From D towards DQG, one inequality at a time: triplet HBBH with B1–B2 at 3 Å, (4e, 6o)

The model geometry, chosen for the triplet, is linear, with these bond lengths in Å: B1–B2 1.52; B1–H1, B2–H2 1.19. From there B1–B2 is set to 3 Å, the pieces moving rigidly. H is the Coulomb Hamiltonian of 4 electrons in the 6 natural orbitals of a ³B₂g CASSCF/cc-pVDZ solution, with 4 inner orbitals (2 ag, 2 b₁u) kept full. This finite model is defined by its integrals in double precision, and its lower bounds say nothing about the continuum.

Orbitals (D2h labels; main atomic weights):
1 (ag): σ(B1–B2); B 2s 52%, B 2p 47%
2 (b₁u): σ*(B1–B2); B 2s 59%, B 2p 35%
3 (b₃u): π(B1–B2); B 2p 99%
4 (b₂g): π*(B1–B2); B 2p 100%
5 (b₂u): π(B1–B2); B 2p 93%
6 (b₃g): π*(B1–B2); B 2p 93%

The determinant Φ with occupations |211000⟩ and unpaired spins up lies at −50.1713 hartree. E is H's lowest triplet eigenvalue, in millihartree (mEh) from there, and −E will be called the correlation energy. Starting from the D lower bound, how much does each short violated inequality of type Q or G buy?

Energy bounds are rounded outwards (lower ones down, upper ones up). The gaps and percentages that follow come from the printed numbers.

⟨H⟩ is linear in the one- and two-electron density matrices (the moments), so its minimum under conditions that every state obeys is a lower bound, here certified in interval arithmetic. The minimizing moments are called the optimum. With annihilators a, occupations n = a†a and their total N, ⟨B†B⟩ ≥ 0 for any linear combination B of monomials aa (D), a†a† (Q) or a†a (G). With S_z = S = 1, the sum rules are ⟨X(N↑ − 3)⟩ = ⟨X(N↓ − 1)⟩ = ⟨XS₊⟩ = 0 for X = 1 or a†a.

Full CI (14 ³B₂g functions) gives a state Ψ with the leading weights |211000⟩ 0.719, |120100⟩ 0.205, |102100⟩ 0.026, |101011⟩ 0.015, |011200⟩ 0.012, |011020⟩ 0.0078 and occupations 1.692, 1.157, 0.810, 0.266, 0.042, 0.033. Ψ proves E ≤ −91.419 and is numerically exact, so a lower bound's gap to that is its own slack. D gives E ≥ −595.7, a gap of 552% of the correlation energy, and DQG gives E ≥ −91.805 (0.42%, in 0.1 s). Each step below finds a few monomials that expose a violation in the last optimum, imposes the condition on all their combinations (a small block of its matrix), and minimizes again. Progress is given as a share of the way from D to DQG. Moments are uncertified, and those of the D optimum include the occupations 1.970, 1.954, 0.020, 0.020, 0.018, 0.018.

Step 1. The optimum violates G on orbitals 1 [σ(B1–B2)] and 2 [σ*(B1–B2)]. For B = a†₁↑a₂↑, B†B = (1−n₁↑)n₂↑ = n₂↑ − n₁↑n₂↑ has the mean 0.027 in Ψ, but −1.472 in that optimum. Then E ≥ −506.9, up by 88.8, and 18% of the way.

Step 2. The optimum violates G on orbitals 1 [σ(B1–B2)], 2 [σ*(B1–B2)], 3 [π(B1–B2)] and 4 [π*(B1–B2)]. Take B₁ = a†₄↑a₃↑ and B₂ = a†₁↑a₂↑.
rounded mean of | Ψ | after step 1
B₁†B₁ = n₃↑(1−n₄↑) = n₃↑ − n₃↑n₄↑ | 0.746 | 0.611
B₂†B₂ = (1−n₁↑)n₂↑ = n₂↑ − n₁↑n₂↑ | 0.027 | 0.000
B₁†B₂ = a†₃↑a₄↑a†₁↑a₂↑ = a†₁↑a†₃↑a₄↑a₂↑ | 0.008 | −1.031
In the last column B₂ has a mean square of about zero, which by Cauchy–Schwarz leaves no room for such a cross term. For B = B₁ + B₂, ⟨B†B⟩ = 0.611 + 0.000 − 2×1.031 = −1.451, against 0.789 in Ψ. Then E ≥ −474.2, up by 32.7, and 24% of the way.

Step 3. The optimum violates G on orbitals 1 [σ(B1–B2)], 2 [σ*(B1–B2)], 3 [π(B1–B2)] and 4 [π*(B1–B2)]. Take B₁ = a†₃↑a₄↑ and B₂ = a†₁↑a₂↑.
rounded mean of | Ψ | after step 2
B₁†B₁ = (1−n₃↑)n₄↑ = n₄↑ − n₃↑n₄↑ | 0.216 | 0.486
B₂†B₂ = (1−n₁↑)n₂↑ = n₂↑ − n₁↑n₂↑ | 0.027 | 0.024
B₁†B₂ = a†₄↑a₃↑a†₁↑a₂↑ = a†₁↑a†₄↑a₃↑a₂↑ | 0.008 | −0.875
In the last column the cross term's size exceeds the Cauchy–Schwarz limit √(0.486×0.024) = 0.108. For B = B₁ + B₂, ⟨B†B⟩ = 0.486 + 0.024 − 2×0.875 = −1.240, against 0.259 in Ψ. Then E ≥ −462.5, up by 11.7, and 26% of the way.

Step 4. The optimum violates G on orbitals 1 [σ(B1–B2)], 2 [σ*(B1–B2)], 5 [π(B1–B2)] and 6 [π*(B1–B2)]. Take B₁ = a†₆↑a₅↑ and B₂ = a†₁↑a₂↑.
rounded mean of | Ψ | after step 3
B₁†B₁ = n₅↑(1−n₆↑) = n₅↑ − n₅↑n₆↑ | 0.020 | 0.577
B₂†B₂ = (1−n₁↑)n₂↑ = n₂↑ − n₁↑n₂↑ | 0.027 | 0.015
B₁†B₂ = a†₅↑a₆↑a†₁↑a₂↑ = a†₁↑a†₅↑a₆↑a₂↑ | −0.007 | −1.018
In the last column the cross term's size exceeds the Cauchy–Schwarz limit √(0.577×0.015) = 0.093. For B = B₁ + B₂, ⟨B†B⟩ = 0.577 + 0.015 − 2×1.018 = −1.444, against 0.033 in Ψ. Then E ≥ −444.3, up by 18.2, and 30% of the way.

Step 5. The optimum violates G on orbitals 1 [σ(B1–B2)], 2 [σ*(B1–B2)], 3 [π(B1–B2)] and 4 [π*(B1–B2)]. Take B₁ = a†₂↑a₄↑ and B₂ = a†₁↑a₃↑.
rounded mean of | Ψ | after step 4
B₁†B₁ = (1−n₂↑)n₄↑ = n₄↑ − n₂↑n₄↑ | 0.033 | −0.006
B₂†B₂ = (1−n₁↑)n₃↑ = n₃↑ − n₁↑n₃↑ | 0.023 | −0.127
B₁†B₂ = a†₄↑a₂↑a†₁↑a₃↑ = −a†₁↑a†₄↑a₃↑a₂↑ | −0.008 | 0.469
The last column's −0.127 for B₂ is already impossible, and the cross term makes it worse. For B = B₁ − B₂, ⟨B†B⟩ = −0.006 − 0.127 − 2×0.469 = −1.071, against 0.072 in Ψ. Then E ≥ −424.5, up by 19.8, and 34% of the way.

Step 6. The optimum violates G on orbitals 1 [σ(B1–B2)], 2 [σ*(B1–B2)], 5 [π(B1–B2)] and 6 [π*(B1–B2)]. Take B₁ = a†₅↑a₆↑ and B₂ = a†₁↑a₂↑.
rounded mean of | Ψ | after step 5
B₁†B₁ = (1−n₅↑)n₆↑ = n₆↑ − n₅↑n₆↑ | 0.017 | 0.453
B₂†B₂ = (1−n₁↑)n₂↑ = n₂↑ − n₁↑n₂↑ | 0.027 | 0.030
B₁†B₂ = a†₆↑a₅↑a†₁↑a₂↑ = a†₁↑a†₆↑a₅↑a₂↑ | −0.011 | −0.840
In the last column the cross term's size exceeds the Cauchy–Schwarz limit √(0.453×0.030) = 0.117. For B = B₁ + B₂, ⟨B†B⟩ = 0.453 + 0.030 − 2×0.840 = −1.197, against 0.022 in Ψ. Then E ≥ −403.0, up by 21.5, and 38% of the way.

Step 7. The optimum violates G on orbitals 1 [σ(B1–B2)] and 2 [σ*(B1–B2)]. Take B₁ = a†₂↑a₁↓ and B₂ = a†₁↑a₂↓.
rounded mean of | Ψ | after step 6
B₁†B₁ = n₁↓(1−n₂↑) = n₁↓ − n₁↓n₂↑ | 0.000 | 0.327
B₂†B₂ = (1−n₁↑)n₂↓ = n₂↓ − n₁↑n₂↓ | 0.000 | 0.269
B₁†B₂ = a†₁↓a₂↑a†₁↑a₂↓ = −a†₁↑a†₁↓a₂↓a₂↑ | 0.000 | 0.657
In the last column the cross term's size exceeds the Cauchy–Schwarz limit √(0.327×0.269) = 0.297. For B = B₁ − B₂, ⟨B†B⟩ = 0.327 + 0.269 − 2×0.657 = −0.718, against 0.000 in Ψ. Then E ≥ −382.1, up by 20.9, and 42% of the way.

Step 8. The optimum violates G on orbitals 1 [σ(B1–B2)], 2 [σ*(B1–B2)], 5 [π(B1–B2)] and 6 [π*(B1–B2)]. Take B₁ = a†₂↑a₆↑ and B₂ = a†₁↑a₅↑.
rounded mean of | Ψ | after step 7
B₁†B₁ = (1−n₂↑)n₆↑ = n₆↑ − n₂↑n₆↑ | 0.012 | 0.082
B₂†B₂ = (1−n₁↑)n₅↑ = n₅↑ − n₁↑n₅↑ | 0.010 | 0.041
B₁†B₂ = a†₆↑a₂↑a†₁↑a₅↑ = −a†₁↑a†₆↑a₅↑a₂↑ | 0.011 | 0.277
For B = B₁ − B₂, the last column gives ⟨B†B⟩ = 0.082 + 0.041 − 2×0.277 = −0.431, against 0.000 in Ψ. Then E ≥ −375.2, up by 6.9, and 44% of the way.

Step 9. The optimum violates G on orbitals 1 [σ(B1–B2)], 2 [σ*(B1–B2)], 3 [π(B1–B2)] and 4 [π*(B1–B2)]. Take B₁ = a†₁↓a₂↓, B₂ = a†₂↑a₁↑ and B₃ = a†₃↑a₄↑.
rounded mean of | Ψ | after step 8
B₁†B₁ = (1−n₁↓)n₂↓ = n₂↓ − n₁↓n₂↓ | 0.205 | 0.364
B₂†B₂ = n₁↑(1−n₂↑) = n₁↑ − n₁↑n₂↑ | 0.048 | 0.317
B₃†B₃ = (1−n₃↑)n₄↑ = n₄↑ − n₃↑n₄↑ | 0.216 | 0.285
B₁†B₂ = a†₂↓a₁↓a†₂↑a₁↑ = a†₂↑a†₂↓a₁↓a₁↑ | 0.000 | −0.399
B₁†B₃ = a†₂↓a₁↓a†₃↑a₄↑ = a†₂↓a†₃↑a₄↑a₁↓ | 0.000 | −0.243
B₂†B₃ = a†₁↑a₂↑a†₃↑a₄↑ = a†₁↑a†₃↑a₄↑a₂↑ | 0.008 | −0.280
For B = B₁ + B₂ + B₃, the last column gives ⟨B†B⟩ = 0.364 + 0.317 + 0.285 − 2×0.399 − 2×0.243 − 2×0.280 = −0.878, against 0.485 in Ψ. Then E ≥ −350.8, up by 24.4, and 49% of the way.

Step 10. The optimum violates G on orbitals 1 [σ(B1–B2)] and 4 [π*(B1–B2)]. For B = a†₁↑a₄↓, B†B = (1−n₁↑)n₄↓ = n₄↓ − n₁↑n₄↓ has the mean 0.012 in Ψ, but −0.166 in that optimum. Then E ≥ −349.6, up by 1.2, and 49% of the way.

Some later steps, taken in the same way:
step | type | the block's lowest eigenvalue | E ≥ | of the way | gap over −E
15 | G | −0.22 | −313.0 | 56% | 242%
20 | G | −0.060 | −296.4 | 59% | 224%
30 | G | −0.046 | −276.4 | 63% | 202%
40 | G | −0.045 | −266.9 | 65% | 192%

At step 10, withdrawing the block of step 1, 2, 3, 4, 5, 6, 7, 8, 9 or 10 would cost under 0.1, under 0.1, 17.2, 7.4, 32.8, under 0.1, under 0.1, 15.1, 24.1 or 1.2 mEh. After step 40, the whole matrices still have an eigenvalue of −0.018 in Q and −0.75 in G.